Li₃Be¹²⁺ as a puckered square: a lower bound from the local energy, built term by term

An electron moves around these fixed nuclei, with positions (x, y, z) in bohr:
  1: charge 4 at (0.136, 0, 0.044)
  2: charge 3 at (−0.046, 0.182, −0.074)
  3: charge 3 at (−0.046, −0.182, −0.074)
  4: charge 3 at (−0.228, 0, 0.044)
E is the ground-state energy. In atomic units, without the constant repulsion between the nuclei, H = −∇²/2 + V, where V is the sum over the nuclei of −(charge)/(distance from the nucleus). Write Δ for ∇².
A variational calculation with many Gaussians gives E ≈ −38.82 (computed). The task is to prove a lower bound without a basis set.

Terms that are alike share a coefficient, and are written as sums:
  Σ is over all the nuclei
  Σ_A is over nucleus 1
  Σ_B is over nuclei 2 and 3
  Σ_C is over nucleus 4
  Σ_K is over the pairs (1, 2) and (1, 3), 0.28 apart
  Σ_M is over the pair (1, 4), 0.36 apart
  Σ_N is over the pair (2, 3), 0.36 apart
  Σ_T is over the triple (1, 2, 3)
  Σ_U is over the triples (1, 2, 4) and (1, 3, 4)
Inside a sum, a, b and d are the electron's distances from the first, second and third nucleus. So |∇a| = 1 and Δa = 2/a, and c = ∇a·∇b is the cosine of the angle between the directions to the two nuclei. Also r² = x² + y² + z².

The local energy of φ = exp(−S) is
  W = Hφ/φ = V + ΔS/2 − |∇S|²/2.
For any state ψ, integration by parts gives ⟨ψ|H − W|ψ⟩ = ∫|∇ψ − ψ∇φ/φ|²/2 ≥ 0, so E ≥ inf W (Barta's inequality). Here S must be finite inside the region. It may have cusps, but no kink across a surface, which would add a delta function to W. W is concave in the coefficients of S, so optimizing them is a convex problem with one constraint for each configuration, and only a few constraints are active. Adding a multiple of f to S changes W at the rate Δf/2 − ∇S·∇f. It can raise the best bound by at most its coefficient times the sum of these rates, weighted by the active constraints' Lagrange multipliers. Limits are for ε → 0⁺. Where W diverges, the constraint is that its leading coefficient is not negative, and the rates are those of that coefficient. The rates use the printed coefficients. Multipliers and optimized values are only computed. The multipliers add up to 1, apart from those where W diverges, and negligible ones are left out. “Proved” means that W ≥ the bound was verified for all configurations by interval arithmetic on boxes, with 1/r as a coordinate far away, and with each pole bounded through its coefficient. Proved bounds are rounded down, and the gaps and their percentages come from the bounds and E as printed.

Start with S = α Σ_A(a) + β Σ_B(a) + γ Σ_C(a), a product of orbitals on all the nuclei. W's poles at the nuclei must not be negative, so α ≥ 4, β ≥ 3 and γ ≥ 3. But far away all the ∇a are parallel, so |∇S|² tends to at least 169, and the best bound is only −169/2. S needs each cusp only near its own nucleus.

Each new term comes from a scan of simple ones, with additive constants sized from the variational calculation. Every candidate in turn is added, with all the coefficients roughly optimized, and one is picked by how close its bound comes to the computed E, with a penalty for a long formula. The other candidates shown are sampled afterwards, favouring those that gain, but leaving out any that beat it or nearly tie. Pairs of the candidates shown are tried too, though some may be skipped. A pair is kept only if it looks clearly better than those tried that include the term picked and have no tiny coefficient. The search also tries dropping a term that it added earlier, or changing any additive constant in it. These tries are reported only when they are adopted.

Round 1. About 330 candidates are tried for a term δf, including these:
  f = ln(1.5 Σ_A(exp(−3a)) + Σ_B(exp(−3a)) + Σ_C(exp(−3a))).
  f = ln(Σ(exp(−4a))), for which, with m for the sum, ∇m = Σ((−4 exp(−4a))∇a), Δm = Σ((16 − 8/a) exp(−4a)) and Δf = Δm/m − |∇m|²/m².
  f = y²/(0.05 + r²)², Δf = 2/(0.05 + r²)² − 28y²/(0.05 + r²)³ + 24r²y²/(0.05 + r²)⁴.
  f = Σ_M(a/(a + b)), Δf = Σ_M(2/(a(a + b)) − 2(2 + c)/(a + b)² − 2a/(b(a + b)²) + 4a(1 + c)/(a + b)³).
With all the coefficients optimized again:
  f | best δ | bound
  ln(1.5 Σ_A(exp(−3a)) + Σ_B(exp(−3a)) + Σ_C(exp(−3a))) | −2.5 | −39.9
  ln(Σ(exp(−4a))) | −1.4 | −40.7
  y²/(0.05 + r²)² | no gain (meaning under about 1% of what is left to gain)
  Σ_M(a/(a + b)) | no gain
Keep ln(1.5 Σ_A(exp(−3a)) + Σ_B(exp(−3a)) + Σ_C(exp(−3a))), so that S = α Σ_A(a) + β Σ_B(a) + γ Σ_C(a) + δ ln(1.5 Σ_A(exp(−3a)) + Σ_B(exp(−3a)) + Σ_C(exp(−3a))).
With δ = −2.5, γ = −0.02, β = 0.06 and α = 0.05, E ≥ −39.89 is proved, which leaves a gap of 1.1 to the computed E.
At the optimum, the active constraints are:
  (1) (−0.101, 0, −0.167), 0.21 from nuclei 2 and 3: multiplier 0.57
  (2) (0.171, 0, 0.144), 0.11 from nucleus 1: multiplier 0.36
  (3) (−0.3, 0, 0.08), 0.080 from nucleus 4: multiplier 0.07

Round 2. About 270 candidates are tried for a term ηf, including these:
  f = Σ_C(1/(0.05 + a²)), Δf = Σ_C(8a²/(0.05 + a²)³ − 6/(0.05 + a²)²).
  f = Σ_K(ln(a + b)), Δf = Σ_K(2/(a(a + b)) + 2/(b(a + b)) − 2(1 + c)/(a + b)²).
  f = ln(0.03 Σ_A(exp(−8a)) + Σ_B(exp(−8a)) + Σ_C(exp(−8a))).
  f = ln(Σ(a)), for which, with m for the sum, ∇m = Σ((1)∇a), Δm = Σ(2/a) and Δf = Δm/m − |∇m|²/m².
  f = Σ_M(a/(0.5 + b)), Δf = Σ_M(2/(a(0.5 + b)) − 2a/(b(0.5 + b)²) − 2c/(0.5 + b)² + 2a/(0.5 + b)³).
  f = ln(Σ(1/(0.5 + a))), for which, with m for the sum, ∇m = Σ((−1/(0.5 + a)²)∇a), Δm = Σ(2/(0.5 + a)³ − 2/(a(0.5 + a)²)) and Δf = Δm/m − |∇m|²/m².
  f = Σ_B(1/(0.05 + a²)), Δf = Σ_B(8a²/(0.05 + a²)³ − 6/(0.05 + a²)²).
With all the coefficients optimized again:
  f | rates at (1), (2), (3) | weighted sum | best η | bound
  Σ_C(1/(0.05 + a²)) | 55, 90, −440 | 33 | no gain
  Σ_K(ln(a + b)) | −6.3, −17, −25 | −11 | −0.039 | −39.63
  ln(0.03 Σ_A(exp(−8a)) + Σ_B(exp(−8a)) + Σ_C(exp(−8a))) | 6.6, 28, −28 | 12 | no gain
  ln(Σ(a)) | 1.3, −8.8, −8.9 | −3.1 | −0.059 | −39.73
  Σ_M(a/(0.5 + b)) | −1.7, 2.9, −15 | −0.98 | no gain
  ln(Σ(1/(0.5 + a))) | −0.24, 1.8, 0.70 | 0.56 | 0.89 | −39.44
  Σ_B(1/(0.05 + a²)) | −17, 250, 270 | 99 | 0.00092 | −39.86
Keep ln(Σ(1/(0.5 + a))), so that S = α Σ_A(a) + β Σ_B(a) + γ Σ_C(a) + δ ln(1.5 Σ_A(exp(−3a)) + Σ_B(exp(−3a)) + Σ_C(exp(−3a))) + η ln(Σ(1/(0.5 + a))).
With η = 0.9, δ = −2.83, γ = 0.08, β = 0.15 and α = 0, E ≥ −39.47 is proved, which leaves a gap of 0.65.
At the optimum, the active constraints are:
  (1) (−0.028, 0.066, 0.147), 0.20 from nucleus 1: multiplier 0.55
  (2) (−0.046, 0.247, −0.098), 0.069 from nucleus 2: multiplier 0.25
  (3) (0.04, 0, −0.16), 0.22 from nuclei 2 and 3: multiplier 0.12
  (4) (0.2, 0, 0.12), 0.099 from nucleus 1: multiplier 0.04
  (5) (1/ε, 0.1/ε, 0.1/ε), far away: multiplier 0.04

Round 3. About 260 candidates are tried for a term ζf, including these:
  f = Σ_T(ln(a + b + d)).
  f = Σ_M(1/(0.05 + ab)), Δf = Σ_M(−2a/(b(0.05 + ab)²) − 2b/(a(0.05 + ab)²) − 2c/(0.05 + ab)² + 2a²/(0.05 + ab)³ + 2b²/(0.05 + ab)³ + 4abc/(0.05 + ab)³).
  f = Σ_A(ln(0.2 + a²)), Δf = Σ_A(6/(0.2 + a²) − 4a²/(0.2 + a²)²).
  f = ln(0.2 + r²), Δf = 6/(0.2 + r²) − 4r²/(0.2 + r²)².
With all the coefficients optimized again:
  f | rates at (1), (2), (3), (4), (5) | weighted sum | best ζ | bound
  Σ_T(ln(a + b + d)) | −2.8, −5.8, 4.5, −10, 0 | −2.9 | −0.025 | −39.39
  Σ_M(1/(0.05 + ab)) | 17, 130, 81, 130, 0 | 57 | 0.00053 | −39.41
  Σ_A(ln(0.2 + a²)) | 5.3, −5.8, 3.8, 7.2, 0 | 2.2 | 0.071 | −39.32
  ln(0.2 + r²) | 5.1, −4.8, 5.1, −2.8, 0 | 2.1 | 0.21 | −39.18
Keep ln(0.2 + r²), so that S = α Σ_A(a) + β Σ_B(a) + γ Σ_C(a) + δ ln(1.5 Σ_A(exp(−3a)) + Σ_B(exp(−3a)) + Σ_C(exp(−3a))) + η ln(Σ(1/(0.5 + a))) + ζ ln(0.2 + r²).
With ζ = 0.2, η = 1, δ = −2.99, γ = −0.08, β = 0.003 and α = −0.295, E ≥ −39.19 is proved, which leaves a gap of 0.37.
At the optimum, the active constraints are:
  (1) (0.03, 0, 0.32), 0.30 from nucleus 1: multiplier 0.34
  (2) (−0.05, 0, −0.02), 0.19 from nuclei 2, 3 and 4: multiplier 0.32
  (3) (−0.057, 0.273, −0.104), 0.096 from nucleus 2: multiplier 0.32
  (4) (0.154, 0, 0.053), 0.020 from nucleus 1: multiplier 0.02

Round 4. About 260 candidates are tried for a term κf, including these:
  f = Σ_U(ln(a² + b² + d²)).
  f = Σ_B(1/(0.2 + a²)), Δf = Σ_B(8a²/(0.2 + a²)³ − 6/(0.2 + a²)²).
  f = Σ_B(1/(0.05 + a²)).
  f = 1/Σ(1/(0.1 + a)), for which, with m for the sum, ∇m = Σ((−1/(0.1 + a)²)∇a), Δm = Σ(2/(0.1 + a)³ − 2/(a(0.1 + a)²)) and Δf = 2|∇m|²/m³ − Δm/m².
  f = ln(0.03 Σ_A(exp(−2a)) + Σ_B(exp(−2a)) + Σ_C(exp(−2a))).
  f = Σ_K((a − b)⁴), Δf = Σ_K(8(a − b)³/a − 8(a − b)³/b + 24(1 − c)(a − b)²).
With all the coefficients optimized again:
  f | rates at (1), (2), (3), (4) | weighted sum | best κ | bound
  Σ_U(ln(a² + b² + d²)) | −42, 150, −42, −24 | 20 | 0.0028 | −39.15
  Σ_B(1/(0.2 + a²)) | 58, −87, −0.79, 35 | −7.7 | −0.0018 | −39.17
  Σ_B(1/(0.05 + a²)) | 190, −370, −180, 290 | −110 | −0.00018 | −39.17
  1/Σ(1/(0.1 + a)) | −0.982, 0.447, −0.00651, 11.6 | 0.039 | no gain
  ln(0.03 Σ_A(exp(−2a)) + Σ_B(exp(−2a)) + Σ_C(exp(−2a))) | 7.50, −9.27, 1.11, 4.05 | 0.020 | no gain
  Σ_K((a − b)⁴) | 0.088, 0.0012, −0.42, −7.4 | −0.25 | −0.37 | −39.12
Keep Σ_K((a − b)⁴), so that S = α Σ_A(a) + β Σ_B(a) + γ Σ_C(a) + δ ln(1.5 Σ_A(exp(−3a)) + Σ_B(exp(−3a)) + Σ_C(exp(−3a))) + η ln(Σ(1/(0.5 + a))) + ζ ln(0.2 + r²) + κ Σ_K((a − b)⁴).
With κ = −0.4, ζ = 0.25, η = 1, δ = −2.99, γ = −0.09, β = −0.03 and α = −0.353, E ≥ −39.13 is proved, which leaves a gap of 0.31.
At the optimum, the active constraints are:
  (1) (−0.05, 0, −0.02), 0.19 from nuclei 2, 3 and 4: multiplier 0.27
  (2) (−0.03, 0.276, −0.05), 0.098 from nucleus 2: multiplier 0.27
  (3) (0.06, 0, 0.34), 0.31 from nucleus 1: multiplier 0.25
  (4) (−0.07, 0, −0.32), 0.31 from nuclei 2 and 3: multiplier 0.11
  (5) (0.16, 0, −0.003), 0.053 from nucleus 1: multiplier 0.07
  (6) (−0.27, 0, 0.06), 0.045 from nucleus 4: multiplier 0.03

Round 5. About 250 candidates are tried for a term νf, including these:
  f = Σ_M(1/(a + b)), Δf = Σ_M(−2/(a(a + b)²) − 2/(b(a + b)²) + 4(1 + c)/(a + b)³).
  f = Σ_N(ln(0.02 + (a − b)²)), Δf = Σ_N(4(a − b)/(a(0.02 + (a − b)²)) − 4(a − b)/(b(0.02 + (a − b)²)) + 4(1 − c)/(0.02 + (a − b)²) + 8(a − b)²(c − 1)/(0.02 + (a − b)²)²).
  f = z²/(0.02 + r²), Δf = 2/(0.02 + r²) − 14z²/(0.02 + r²)² + 8r²z²/(0.02 + r²)³.
  f = Σ_A(√(0.05 + a²)), Δf = Σ_A(3/√(0.05 + a²) − a²/((0.05 + a²)√(0.05 + a²))).
  f = x²/(0.2 + r²), Δf = 2/(0.2 + r²) − 14x²/(0.2 + r²)² + 8r²x²/(0.2 + r²)³.
  f = x²y²/(0.02 + r²)², Δf = 2x²/(0.02 + r²)² + 2y²/(0.02 + r²)² − 44x²y²/(0.02 + r²)³ + 24r²x²y²/(0.02 + r²)⁴.
  f = Σ_K(1/(0.02 + ab)), Δf = Σ_K(−2a/(b(0.02 + ab)²) − 2b/(a(0.02 + ab)²) − 2c/(0.02 + ab)² + 2a²/(0.02 + ab)³ + 2b²/(0.02 + ab)³ + 4abc/(0.02 + ab)³).
With all the coefficients optimized again:
  f | rates at (1), (2), (3), (4), (5), (6) | weighted sum | best ν | bound
  Σ_M(1/(a + b)) | −60, 20, 21, 17, −25, −12 | −5.8 | −0.0020 | −39.11
  Σ_N(ln(0.02 + (a − b)²)) | 180, −40, 31, 70, 82, 65 | 61 | 0.00083 | −39.09
  z²/(0.02 + r²) | 38, 9.8, −19, −21, 22, 7.4 | 7.6 | no gain
  Σ_A(√(0.05 + a²)) | 3.7, −1.8, −2.2, −3.1, 5.3, −3.4 | −0.11 | −0.12 | −39.11
  x²/(0.2 + r²) | 4.1, 3.6, 2.8, 2.8, −4.7, −11 | 2.4 | 0.0091 | −39.10
  x²y²/(0.02 + r²)² | 4.8, 7.2, 0.19, 0.30, 12, 7.8 | 4.4 | 0.017 | −39.07
  Σ_K(1/(0.02 + ab)) | −340, 710, 410, 400, −2800, 420 | 63 | no gain
Keep x²y²/(0.02 + r²)², so that S = α Σ_A(a) + β Σ_B(a) + γ Σ_C(a) + δ ln(1.5 Σ_A(exp(−3a)) + Σ_B(exp(−3a)) + Σ_C(exp(−3a))) + η ln(Σ(1/(0.5 + a))) + ζ ln(0.2 + r²) + κ Σ_K((a − b)⁴) + νx²y²/(0.02 + r²)².
With ν = 0.017, κ = −0.4, ζ = 0.22, η = 1.05, δ = −2.973, γ = −0.045, β = 0.009 and α = −0.3, E ≥ −39.08 is proved, which leaves a gap of 0.26.

So far, S = −0.3 Σ_A(a) + 0.009 Σ_B(a) − 0.045 Σ_C(a) − 2.973 ln(1.5 Σ_A(exp(−3a)) + Σ_B(exp(−3a)) + Σ_C(exp(−3a))) + 1.05 ln(Σ(1/(0.5 + a))) + 0.22 ln(0.2 + r²) − 0.4 Σ_K((a − b)⁴) + 0.017x²y²/(0.02 + r²)²
gives E ≥ −39.08. The gap is 0.67% of the binding energy, −E.

The search went further. Those steps are left out, as each gained little or was not proved, but they did lead to a better bound. The best one proved is E ≥ −39.05, which leaves a gap of 0.23, and comes from
  S = −0.29 Σ_A(a) + 0.008 Σ_B(a) − 0.043 Σ_C(a) − 2.983 ln(1.5 Σ_A(exp(−3a)) + Σ_B(exp(−3a)) + Σ_C(exp(−3a))) + 1.06 ln(Σ(1/(0.5 + a))) + 0.21 ln(0.2 + r²) − 0.3 Σ_K((a − b)⁴) + 0.016x²y²/(0.02 + r²)² + 0.018x²/√(0.05 + r²).